Hydrogen in a hard sphere with a rhombic field and a magnetic field

In atomic units and without spin, H = ½(p + A)² − 1/r + 0.02(x² − y²), with A = 0.05(−y, x, 0), in the continuum ball r < 6, with ψ = 0 at its wall. Enclose E, the lowest level with L_z ≡ 0 mod 2 and odd parity in z. Levels are counted within that sector.

Bounds are rounded outwards (lower ones and floors down, upper ones up). Gaps come from the printed numbers.

Split off U = 0.02(x² − y²) + 0.00125(x² + y²), which is at least −0.72 in the ball. The rest, including 0.05L_z, separates, and local energies bound its first levels:
level | orbital (m) | at least | with U = −0.72
1 | 2p (0) | −0.0556 | −0.7756
2 | 4f (−2) | 0.3215 | −0.3985
3 | 4f (0) | 0.4215 | −0.2985
4 | 3p (0) | 0.4215 | −0.2985
5 | 4f (2) | 0.5215 | −0.1985
6 | 6h (−4) | 0.7829 | 0.0629
7 | 6h (−2) | 0.8829 | 0.1629
8 | 6h (0) | 0.9829 | 0.2629
9 | 6h (2) | 1.0829 | 0.3629

Try f = r(6 − r)Y(1, 0), where Y(ℓ, m) are normalized spherical harmonics with Condon–Shortley signs.
  (x² − y²)Y(1, 0) = r²[(√70/35)Y(3, 2) + (√70/35)Y(3, −2)], and ⟨r²⟩ = 15.
  (x² + y²)Y(1, 0) = r²[(2/5)Y(1, 0) − (2√21/35)Y(3, 0)], and ⟨r²⟩ = 15.
With ⟨½p²⟩ = 7/24 and ⟨1/r⟩ = 7/24, E ≤ 7/24 − 7/24 + 0.0075 ≤ 0.0075, and the variance is 0.05707. Temple's bound E ≥ ⟨H⟩ − variance/(ρ − ⟨H⟩) needs a floor ρ under level 2 but above ⟨H⟩, and −0.3985 is too low.

To raise it, replace U by sU − 0.72(1 − s), so that every level rises with s. A floor ρ for one level then stays valid at larger s. There, each negative root of (H − ρ)v = μ(H − ρ)²v in a basis gives a floor ρ + 1/μ for one of the levels below (Lehmann). With 280 polynomials, and each s chosen beforehand from their Ritz values:
s | floor used | new floors, from level 1 | seconds, given the matrices
0.1 | 0.3629 for level 9 | −0.7032, −0.3264, −0.2262, −0.2255, −0.1244, 0.1361, 0.2357, 0.3360 | 0.03
0.2 | 0.3360 for level 8 | −0.6312, −0.2566, −0.1540, −0.1527, −0.0487, 0.2077, 0.3072 | 0.03
0.3 | 0.3072 for level 7 | −0.5594, −0.1891, −0.0820, −0.0804, 0.0283, 0.2779 | 0.03
0.6 | 0.2779 for level 6 | −0.3459, 0.0031, 0.1326, 0.1342, 0.2651 | 0.03
0.75 | 0.2651 for level 5 | −0.2404, 0.0950, 0.2378, 0.2412 | 0.03
0.95 | 0.2378 for level 3 | −0.1009, 0.2146 | 0.03
With ρ = 0.2146 as the floor for level 2, the single function f gives E ≥ 0.00750 − 0.05707/0.2071 ≥ −0.27. Four orthogonal functions, each normalized, do better:
function | row of H | row of H² | coefficient
r(6 − r)Y(1, 0) | 0.0075, 0.1756, 0.0793, 0.0793 | 0.05713, 0.18200, 0.06517, 0.04931 | 15
r(6 − r)(r − 15/4)Y(1, 0) | 0.1756, 0.5405, 0.0614, 0.0614 | 0.18200, 0.80865, 0.12187, 0.10959 | −3
r³(6 − r)Y(3, 2) | 0.0793, 0.0614, 0.6520, 0 | 0.06517, 0.12187, 0.78903, 0.02279 | −1
r³(6 − r)Y(3, −2) | 0.0793, 0.0614, 0, 0.4520 | 0.04931, 0.10959, 0.02279, 0.56822 | −1
That mixture has ⟨H⟩ ≈ −12.1692/236 ≈ −0.0516, ⟨H²⟩ ≈ 3.10929/236 ≈ 0.01317 and variance 0.0105, so −0.092 ≤ E ≤ −0.051.

Lehmann's lower bound is Temple's for the best mixture. Here it and Ritz's upper bound use polynomials in r, x, y and z that vanish at the wall, and Δ ≈ 0.310 is the distance to level 2.
degree | functions | Lehmann from 0.2146 | Ritz | gap/Δ | seconds, given the matrices
2 | 1 | −0.27 | 0.01 | 0.90 | 0.005
3 | 2 | −0.096 | −0.045 | 0.16 | 0.003
4 | 6 | −0.075 | −0.061 | 0.045 | 0.006
5 | 10 | −0.0674 | −0.0655 | 0.0061 | 0.005
6 | 19 | −0.06682 | −0.06607 | 0.0024 | 0.006
8 | 44 | −0.066307 | −0.066263 | 1.4e-4 | 0.006
10 | 85 | −0.06626863 | −0.06626779 | 2.7e-6 | 0.01
12 | 146 | −0.0662678607 | −0.0662678529 | 2.5e-8 | 0.02
The first floor, −0.3985, is below E itself.

The best function has ⟨x² − y²⟩ ≈ −1.77 (f has 0) and ⟨x² + y²⟩ ≈ 4.90 (f has 6.00), and its largest weights are 0.9597 on Y(1, 0), 0.0267 on Y(3, −2), 0.0113 on Y(3, 2), 0.0014 on Y(3, 0) and 6.1e-4 on Y(5, −4) (uncertified).

Scaling the applied fields:
factor | steps in s | level 2's floor before | after | lower | upper
0.1 | 1 | 0.3395 | 0.4042 | −0.055649 | −0.055648
0.3 | 1 | 0.1755 | 0.3693 | −0.056399 | −0.056398
0.7 | 3 | −0.1525 | 0.2774 | −0.060418 | −0.060417
1 | 6 | −0.3985 | 0.2146 | −0.066268 | −0.066267
Factor 1.3 was skipped, as level 2's floor would lie barely above E.